A strict-correlation bound on the ground state of four electrons hopping on 9 sites of a triangular lattice

A finite lattice model has four spin-polarized electrons, at most one per site. Along two unit vectors at 60°, the sites are A (1,0), B (1,1), C (2,1), D (3,1), E (0,2), F (1,2), G (2,2), H (1,3), J (0,4):

  A
   B C D
  E F G
     H
    J

The Coulomb pair energy 120/r is rounded to w = 120, 69, 60, 45, 40, 33 at squared distances r² = 1, 3, 4, 7, 9, 13. An attraction −w to G (−170 on the site itself) gives the rounded site energies v = A −45, B −69, C −120, D −120, E −60, F −120, G −170, H −120, J −60. With n_i counting the particles on site i, the Hamiltonian is Ĥ = T + Σ v_i n_i + W, where W is the total repulsion and T hops with amplitude −t = −50 along the bonds AB, BC, BE, BF, CD, CF, CG, DG, EF, FG, FH, GH, HJ. E₀ is its lowest eigenvalue.

Bounds are rounded outwards (lower ones down, upper ones up). Gaps come from the printed numbers.

The pair energies are
    B   C   D   E   F   G   H   J
A 120  69  45  69  60  45  40  33
B     120  60 120 120  69  60  45
C         120  69 120 120  69  45
D              45  69 120  60  40
E                 120  60  69  60
F                     120 120  69
G                         120  60
H                             120

Upper bounds. Without hopping, the best configuration (list of occupied sites) is ADGJ, with repulsion 45 + 45 + 33 + 120 + 40 + 60 = 343 and site energy −395, so E₀ ≤ −52. A trial vector from diagonalizing 126 states gives E₀ ≤ −284.28, with ⟨n⟩ = A 0.75, B 0.31, C 0.21, D 0.67, E 0.27, F 0.40, G 0.36, H 0.45, J 0.58. Gaps are relative to the 232.28 that hopping gains.

Lower bounds. For any potential u, Ĥ = (T + Σ (v_i + u_i) n_i) + (W − Σ u_i n_i). The first part describes free fermions, and is at least the sum of its lowest filled levels, which are rounded down here. The second is classical, and is at least its minimum over the 126 configurations.
1. Take u = 0. The filled levels sum to −300.18 − 172.59 − 162.22 − 91.35 = −726.34. The classical minimum is 292, at ADEJ. So E₀ ≥ −434.34 (gap 65%).
2. Take u = −v, which leaves bare hopping. The filled levels sum to −175.32 − 75.88 − 53.31 − 13.61 = −318.12. The classical minimum is 343 − 395 = −52, at ADGJ. So E₀ ≥ −370.12 (gap 37%).
3. Take the mean field of the trial occupations, Σ_{j≠i} w_ij ⟨n_j⟩, rounded and shifted: u = (0, 136, 158, 33, 91, 145, 136, 105, 16). The filled levels sum to −179.08 − 94.83 − 78.95 − 45.91 = −398.77. The classical minimum is 459 − 446 = 13, at BCGJ (tied with CEGJ). So E₀ ≥ −385.77 (gap 44%).
4. Maximize over u, which is Kohn–Sham theory with the strictly correlated functional, and round: u = (0, 79, 87, 30, 36, 102, 101, 89, 11). The filled levels sum to −214.48 − 113.56 − 99.80 − 55.32 = −483.16. The classical minimum is 385 − 212 = 173, at ACEH (tied with ACGJ, ADEH, ADFH, ADFJ, AFGJ and BDGJ). So E₀ ≥ −310.16 (gap 11%).

Before u is rounded, mixtures of the free ground states and of the classical minima share one density, A 0.67, B 0.33, C 0.26, D 0.68, E 0.28, F 0.38, G 0.40, H 0.43, J 0.57 (uncertified). The determinant of the filled levels is itself a trial state, with energy at most −279.3. The gap of 25.88 has two sources: the trial vector lies 3.77 above step 4's sum of levels and 22.11 above its classical minimum. Eight of the vector's likeliest configurations are
configuration | repulsion W | Σu | W − Σu above its minimum | probability
ADFJ | 45 + 60 + 33 + 69 + 40 + 69 = 316 | 143 | 0 | 0.105
ADFH | 45 + 60 + 40 + 69 + 60 + 120 = 394 | 221 | 0 | 0.074
ADEH | 45 + 69 + 40 + 45 + 60 + 69 = 328 | 155 | 0 | 0.051
AFGJ | 60 + 45 + 33 + 120 + 69 + 60 = 387 | 214 | 0 | 0.041
ADGJ | 45 + 45 + 33 + 120 + 40 + 60 = 343 | 142 | 28 | 0.039
BDGJ | 60 + 69 + 45 + 120 + 40 + 60 = 394 | 221 | 0 | 0.036
BDFJ | 60 + 120 + 45 + 69 + 40 + 69 = 403 | 222 | 8 | 0.035
ADEJ | 45 + 69 + 33 + 45 + 40 + 60 = 292 | 77 | 42 | 0.035

Changing the hopping, with u optimized anew and each gap relative to that hopping's gain:
t | E₀ ≥, with u = 0 | E₀ ≥, best u | E₀ ≤ | gap
2 | −241.5 | −52.961 | −52.778 | 24%
8 | −255.0 | −69.61 | −64.16 | 45%
20 | −294.1 | −134.63 | −113.85 | 34%
50 | −434.4 | −310.16 | −284.28 | 11%
80 | −607.9 | −494.75 | −468.00 | 6.4%
200 | −1359.4 | −1251.19 | −1222.76 | 2.4%